The spectral gap from a supersymmetric partner

(a) On the line let W = −(1/4)e^(−x) + 3/2 + 2e^x and H₋ = −d²/dx² + W² − W′. Bound the gap Δ above its ground state.
(b) As in (a), with W = −2e^(−x) + 3/2 + 2e^x.

Bounds are rounded outwards (lower ones down, upper ones up). Percentages come from the rounded numbers as printed.

(a) With Q = d/dx + W, H₋ = Q†Q annihilates the normalizable exp(−∫W). QQ† has the same spectrum without that zero, so Δ is the lowest level of H = QQ† = −d²/dx² + V, with V = W² + W′. Put y = e^(−x) > 0, so that y′ = −y and V = y²/16 − y/2 + 5/4 + 8/y + 4/y².

As H = H₋ + 2W′ and
  y(2W′ − 14/5) = y²/2 − 14y/5 + 4 = (1/2)(y − 14/5)² + 2/25 ≥ 0
the Bakry–Émery bound is Δ ≥ 14/5 = 2.8.

For real w(x), integrating ‖ψ′ + wψ‖² by parts gives H = A†A + U, with A = d/dx + w and U = V + w′ − w². As A†A ≥ 0, Δ ≥ inf U, and a number lies under U if the difference can be written with no negative term.

With w = by + a, U = (1/16 − b²)y² − (2ab + b + 1/2)y + 5/4 − a² + 8/y + 4/y², and inf U is largest near a = 1.26 and b = −0.250. For w = 3/2 − y/4,
  w′ = y/4 and w² = y²/16 − 3y/4 + 9/4
  U = y/2 − 1 + 8/y + 4/y²
  y²(U − 19/6) = y³/2 − 25y²/6 + 8y + 4 = (y − 13/3)²(y/2 + 1/6) + y/18 + 47/54 ≥ 0
so Δ ≥ 19/6 > 3.16.

With w = ky + b + a/y, U = (1/16 − k²)y² − (2bk + k + 1/2)y − 2ak − b² + 5/4 + (−2ab + a + 8)/y + (4 − a²)/y², and inf U is largest near a = 2.00, b = 0.945 and k = −0.250. For w = −y/4 + 1 + 2/y,
  w′ = y/4 + 2/y and w² = y²/16 − y/2 + 4/y + 4/y²
  U = y/4 + 5/4 + 6/y
  y(U − 11/3) = y²/4 − 29y/12 + 6 = (1/4)(y − 29/6)² + 23/144 ≥ 0
so Δ ≥ 11/3 > 3.66.

No orthogonality is needed for an upper bound on the partner. Take ψ = φ = y^(9/4) e^(−3y/8), so that ψ′/φ = 3y/8 − 9/4. Averaging over the normalized φ², ⟨yⁿ⁺¹⟩/⟨yⁿ⟩ = 2(2n + 9)/3, so ⟨1/y²⟩ = 9/140, ⟨1/y⟩ = 3/14, ⟨y⟩ = 6 and ⟨y²⟩ = 44. Then
  kinetic = ⟨9y²/64 − 27y/16 + 81/16⟩ = 99/16 − 81/8 + 81/16 = 9/8
  potential = ⟨y²/16 − y/2 + 5/4 + 8/y + 4/y²⟩ = 11/4 − 3 + 5/4 + 12/7 + 9/35 = 104/35
and Δ ≤ 9/8 + 104/35 = 1147/280 < 4.10.

So 3.66 ≤ Δ ≤ 4.10, a gap of 11% of Δ itself. Numerically (uncertified) Δ ≈ 4.027. On the same scale the lower bounds 2.80, 3.16 and 3.66 miss it by 30%, 22% and 9.1%, and the upper by 1.8%.

(b) Put y = e^(−x) > 0, so that y′ = −y and V = 4y² − 4y − 23/4 + 8/y + 4/y².

As H = H₋ + 2W′ and
  y(2W′ − 8) = 4y² − 8y + 4 = 4(y − 1)² ≥ 0
the Bakry–Émery bound is Δ ≥ 8.

With w = ky + b + a/y, U = (4 − k²)y² − (2bk + k + 4)y − 2ak − b² − 23/4 + (−2ab + a + 8)/y + (4 − a²)/y², and inf U is largest near a = 2.00, b = 1.21 and k = −2.00. For w = −2y + 5/4 + 2/y,
  w′ = 2y + 2/y and w² = 4y² − 5y − 103/16 + 5/y + 4/y²
  U = 3y + 11/16 + 5/y
  y(U − 67/8) = 3y² − 123y/16 + 5 = 3(y − 41/32)² + 77/1024 ≥ 0
so Δ ≥ 67/8 > 8.37.

Take ψ = φ = y^(11/2) e^(−4y), so that ψ′/φ = 4y − 11/2. Averaging over the normalized φ², ⟨yⁿ⁺¹⟩/⟨yⁿ⟩ = (n + 11)/8, so ⟨1/y²⟩ = 32/45, ⟨1/y⟩ = 4/5, ⟨y⟩ = 11/8 and ⟨y²⟩ = 33/16. Then
  kinetic = ⟨16y² − 44y + 121/4⟩ = 33 − 121/2 + 121/4 = 11/4
  potential = ⟨4y² − 4y − 23/4 + 8/y + 4/y²⟩ = 33/4 − 11/2 − 23/4 + 32/5 + 128/45 = 281/45
and Δ ≤ 11/4 + 281/45 = 1619/180 < 9.00.

So 8.37 ≤ Δ ≤ 9.00, a gap of 7.1% of Δ itself. Numerically (uncertified) Δ ≈ 8.871. On the same scale the lower bounds 8.00 and 8.37 miss it by 9.8% and 5.6%, and the upper by 1.5%.